Be³⁺ in a spherical cavity with a harmonic potential and a Robin wall: local-energy bounds

In atomic units, H = −½∇² − 4/r + 2r² acts in the 3D continuum region r < 1, with ∂ψ/∂r = −½ψ at r = 1. Bound E, the lowest level with ℓ = 0, from both sides. Levels are counted within that sector.

Bounds are rounded outwards (lower ones down, upper ones up). Gaps come from the printed numbers.

Put r = x and write the radial function as f(x). On 0 < x < 1,
  Hf = [−x f″ − 2f′ − (8 − 4x³)f]/(2x).
The boundary condition is f′(1) = −½f(1). If f > 0 inside, E lies between the extremes of the local energy e = Hf/f (Barta). For e to stay finite, f needs f′(0) = −4f(0) (the cusp).

For f = a₀ + a₁x + a₂x² that means 4a₀ + a₁ = 0 and a₀ + 3a₁ + 5a₂ = 0, so f = 5 − 20x + 11x². It has a zero between 0 and 1/2, since f(1/2) = −9/4, and gives no bound.

Degree 7 allows:
  f = 57 − 228x + 451x² − 573x³ + 502x⁴ − 294x⁵ + 103x⁶ − 16x⁷,
  f′ = −228 + 902x − 1719x² + 2008x³ − 1470x⁴ + 618x⁵ − 112x⁶,
  f″ = 902 − 3438x + 6024x² − 5880x³ + 3090x⁴ − 672x⁵,
  2x·Hf = −882x + 3268x² − 5228x³ + 3892x⁴ − 170x⁵ − 2220x⁶ + 2136x⁷ − 1176x⁸ + 412x⁹ − 64x¹⁰,
  e = (−441 + 1634x − 2614x² + 1946x³ − 85x⁴ − 1110x⁵ + 1068x⁶ − 588x⁷ + 206x⁸ − 32x⁹)/(57 − 228x + 451x² − 573x³ + 502x⁴ − 294x⁵ + 103x⁶ − 16x⁷).
Expand both polynomials in x^j(1 − x)^(9 − j):
j | numerator | denominator | ratio
0 | −441 | 57 | −7.737
1 | −2335 | 285 | −8.193
2 | −5418 | 679 | −7.979
3 | −7644 | 988 | −7.737
4 | −7365 | 949 | −7.761
5 | −5021 | 628 | −7.995
6 | −2332 | 292 | −7.986
7 | −722 | 93 | −7.763
8 | −150 | 19 | −7.895
9 | −16 | 2 | −8.000
The denominators are positive, so f has no other zero and e is a weighted mean of the ratios. Rows 1 and 0, rounded outwards, prove −8.193 ≤ E ≤ −7.736. Subdivision sharpens that to −8.000 ≤ E ≤ −7.736, with e least at x = 1.

The next level in the sector is Δ ≈ 7.81 higher. Polynomials fitted to flatten e about a numerical solution's energy, checked exactly, give:
degree | lower | upper | gap/Δ | seconds
4 | −10.6 | −3.9 | 0.86 | 0.009
6 | −8.06 | −7.73 | 0.042 | 0.01
8 | −7.9239 | −7.9143 | 0.0012 | 0.01
10 | −7.91924 | −7.91906 | 2.3e-5 | 0.02
13 | −7.91915026 | −7.91914997 | 3.7e-8 | 0.03

At E ≈ −7.919 the eigenfunction's series begins 1 − 4x + 7.97x² − 10.6x³ + 10.8x⁴ − 8.99x⁵, and f/57 begins 1 − 4x + 7.91x² − 10.1x³ + 8.81x⁴ − 5.16x⁵. The printed f of degree 7 has ⟨r⟩ ≈ 0.3885, against 0.3877 for the eigenfunction (both uncertified). Its bounds are 0.034 Δ apart, while its mean energy is only 5.2e-6 Δ above E (from unrounded values).

Local-energy bounds on the same level as the outer wall moves:
outer wall's r | lower | upper
0.7 | −9.3316 | −9.3315
0.9 | −8.1784 | −8.1783
1 | −7.9192 | −7.9191
1.3 | −7.6760 | −7.6759
Enlarging the cavity from 0.7 to 0.9 raises the level, which couldn't happen with ψ = 0 on that wall.